A lower bound on the ⁴P energy of Ca¹⁷⁺, starting from three moments of the distance between electrons

In Ca¹⁷⁺, N = 3 electrons move around a fixed nucleus of charge Z = 20. In atomic units their nonrelativistic Hamiltonian is H = Σ h_i + Σ 1/r_ij, with h = −½∇² − Z/r and the second sum over the 3 pairs. We bound E, the lowest energy with total spin S = 3/2, orbital angular momentum L = 1 and even parity, in the continuum and not just in a basis set. H conserves those and the z components of S and L, so we fix them all. States and levels of H always mean those of this sector. Working is shown rounded, but the final bounds have been verified in interval arithmetic from the exact integrals. Bounds on E are rounded outwards, and the windows between them come from the printed numbers. Some other working uses unrounded values, so its last digits may not match, and a number printed as zero may only be small.

Shells and pairs
The levels of h are −Z²/2n², which is −200 for the K shell (1s) and −50 for the L shell (2s and 2p). Call everything orthogonal to them external, or X. There h ≥ −Z²/18 = −22.22. All the spins are parallel, so the K shell holds at most one electron. The lowest occupation of the shells is KL², with a one-electron energy of −(3/4)Z² = −300. Its only ⁴P term comes from the configuration 1s 2p².

The mean of any function of r₁₂ in a pair state is a combination of the direct and exchange radial integrals F^k and G^k of its k-th Legendre component. For Z = 1 these are:
integral | r₁₂ | 1/r₁₂ | 1/r₁₂²
F⁰(1s,2s) | 1007/162 | 17/81 | 0.09007
G⁰(1s,2s) | −896/19683 | 16/729 | 512/10935
F⁰(1s,2p) | 2549/486 | 59/243 | 0.08833
G¹(1s,2p) | −896/2187 | 112/2187 | 256/3645
F⁰(2p,2p) | 1815/256 | 93/512 | 11/210
F²(2p,2p) | −165/256 | 45/512 | 2/21

They scale as 1/Z, Z and Z². Here are the pair states at Z = 20, with the mean number of pairs that the ⁴P term has in each.
pair | number | integrals | ⟨r₁₂⟩ | ⟨1/r₁₂⟩ | ⟨1/r₁₂²⟩
1s2s ³S | 0 | F⁰ − G⁰ | 0.3131 | 3.759 | 17.30
1s2p ³P° | 2 | F⁰ − (1/3)G¹ | 0.2691 | 4.515 | 25.97
2p² ³P | 1 | F⁰ − (1/5)F² | 0.3609 | 3.281 | 13.33

The upper bound
Summed over the pairs, the repulsion is 2·4.515 + 3.281 = 12.31, so the hydrogenic state has the energy −287.69. With Z − q in place of Z in its orbitals, it has −(3/4)(Z² − q²) + 0.6155(Z − q). That is least at q = 0.410, and gives E ≤ −287.81. Hydrogenic orbitals with the separate charges 19.9 for 1s and 18.9 for 2p give E ≤ −287.97.

A first lower bound
Bazley's inequality says that 1/r₁₂ ≥ Π(Π r₁₂ Π)⁻¹Π for any projector Π on pair states. For each pair we may choose Π according to where the other electrons are, since that commutes with everything that acts on the pair. Take Π to project on the KL or LL pair states, whichever makes the number of K electrons 1, and Π = 0 if neither does. The resulting Hamiltonian conserves the occupation of the shells. With one K electron, each pair within the K and L shells keeps a repulsion of 1/⟨r₁₂⟩. All other pairs keep nothing.

In KL² the repulsion kept is 2·3.716 + 2.771 = 10.20, which gives an energy of −289.80. Each other occupation that occurs in the sector has a floor under its energy.
occupation | one-electron energy ≥ | lowest term | repulsion kept | floor
KLX | −272.22 | 1s 2s ³S | 3.19 | −269.03
KX² | −244.44 | – | 0 | −244.44
L³ | −150.00 | – | 0 | −150.00
L²X | −122.22 | – | 0 | −122.22
LX² | −94.44 | – | 0 | −94.44
The only remaining occupation that symmetry doesn't rule out is X³, with a floor of −66.67.
Every floor is higher, so E ≥ −289.80.

Spending the spare energy
The other occupations have energy to spare, and we can trade it for more repulsion in the lowest one. Write V = 1/r₁₂, W = Π(Π r₁₂ Π)⁻¹Π and Q = 1 − Π. Bazley's inequality loses Δ = ΠVΠ − W. For any operator Y, expanding (1 − r₁₂Y)†V(1 − r₁₂Y) ≥ 0 gives V ≥ Y + Y† − Y†r₁₂Y. With Y = (1 − τ)W + τVΠ, that is V ≥ ΠVΠ − (1 − τ)²Δ + τ(QVΠ + ΠVQ). The last term takes the pair out of Π, and we remove it by completing a square with any κ > 0:
V ≥ ΠVΠ − (1 − τ)²Δ − τ²σ²/κ − κQ, where σ² = ΠV²Π − (ΠVΠ)².
The best τ is Δκ/(Δκ + σ²), which recovers τΔ. In return, a pair that is outside Π now attracts with strength κ. We use this only where the other electrons' shells are those of KL² less a pair in Π, with its own κ and τ for KL and LL pairs, and keep Bazley's inequality elsewhere.

For example, 1s2p ³P° has Δ = 4.515 − 1/0.2691 = 0.798 and σ² = 25.97 − 4.515² = 5.59. For small κ a class of pairs recovers about κΔ²/σ². Q can be divided as well. Let a pair with both electrons external pay κ′ in place of κ. If σ′² is the share of σ² that comes from such states, then σ²/κ becomes (σ² − σ′²)/κ + σ′²/κ′. Finding σ′² takes further exact integrals, beyond the three moments. Summed over the pairs:
pairs | Δ | σ² | σ′² | Δ²/σ²
KL | 1.60 | 11.2 | 3.51 | 0.23
LL | 0.511 | 2.57 | 1.44 | 0.10

Each other occupation pays for every pair whose removal leaves the same shells as removing a pair from KL². Its spare energy, the height of its floor above −289.80, has to cover both that payment and the gain in the bound.
occupation | spare energy | payment
KLX | 20.77 | κ_KL + κ_LL
KX² | 45.35 | κ′_LL
L³ | 139.8 | 3κ_KL
L²X | 167.6 | 2κ_KL
LX² | 195.4 | κ′_KL

The occupation with the least to spare for each payment is KLX. A unit of its spare energy buys at first 0.23 from KL pairs or 0.10 from LL pairs, if κ′ = κ. We optimize the prices in several forms, to two digits, and note which occupation has the least left over.
form | κ_KL | κ_LL | κ′_KL | κ′_LL | least left over | gain
all equal | 9.7 | 9.7 | 9.7 | 9.7 | KLX | 1.26
only KL pairs | 19 | 0 | 19 | 0 | KLX | 1.17
only LL pairs | 0 | 20 | 0 | 20 | KLX | 0.41
κ′ = κ in each class | 14 | 5.2 | 14 | 5.2 | KLX | 1.32
all free | 14 | 4.9 | 190 | 43 | KLX | 1.52

The proof
KL pairs: σ²/κ is 7.67/14 + 3.51/190 = 0.566, so take τ = 0.74 ≈ 1.60/(1.60 + 0.566). The loss is 0.26²·1.60 + 0.74²·0.566 = 0.418.
LL pairs: σ²/κ is 1.12/4.9 + 1.44/43 = 0.263, so take τ = 0.66 ≈ 0.511/(0.511 + 0.263). The loss is 0.34²·0.511 + 0.66²·0.263 = 0.174.
So KL² keeps a repulsion of 12.31 − 0.59 = 11.72, for an energy of −288.28. After paying, the lowest other floors are −269.03 − 14 − 4.9 = −287.93 for KLX, −244.44 − 43 = −287.44 for KX² and −94.44 − 190 = −284.44 for LX².

Result
−288.29 ≤ E ≤ −287.97. The window of 0.32 is 2.6% of the hydrogenic state's repulsion, where Bazley's inequality alone left 1.83. For comparison, we try the hydrogenic states of two other terms, each at its best q. Only 1s 2s 2p ⁴P° comes out below our window. It has a repulsion of 0.5465Z, so with q = 0.364 its energy is at most −289.17. That proves that the lowest ⁴P state lies at least 0.88 above the lowest ⁴P° state.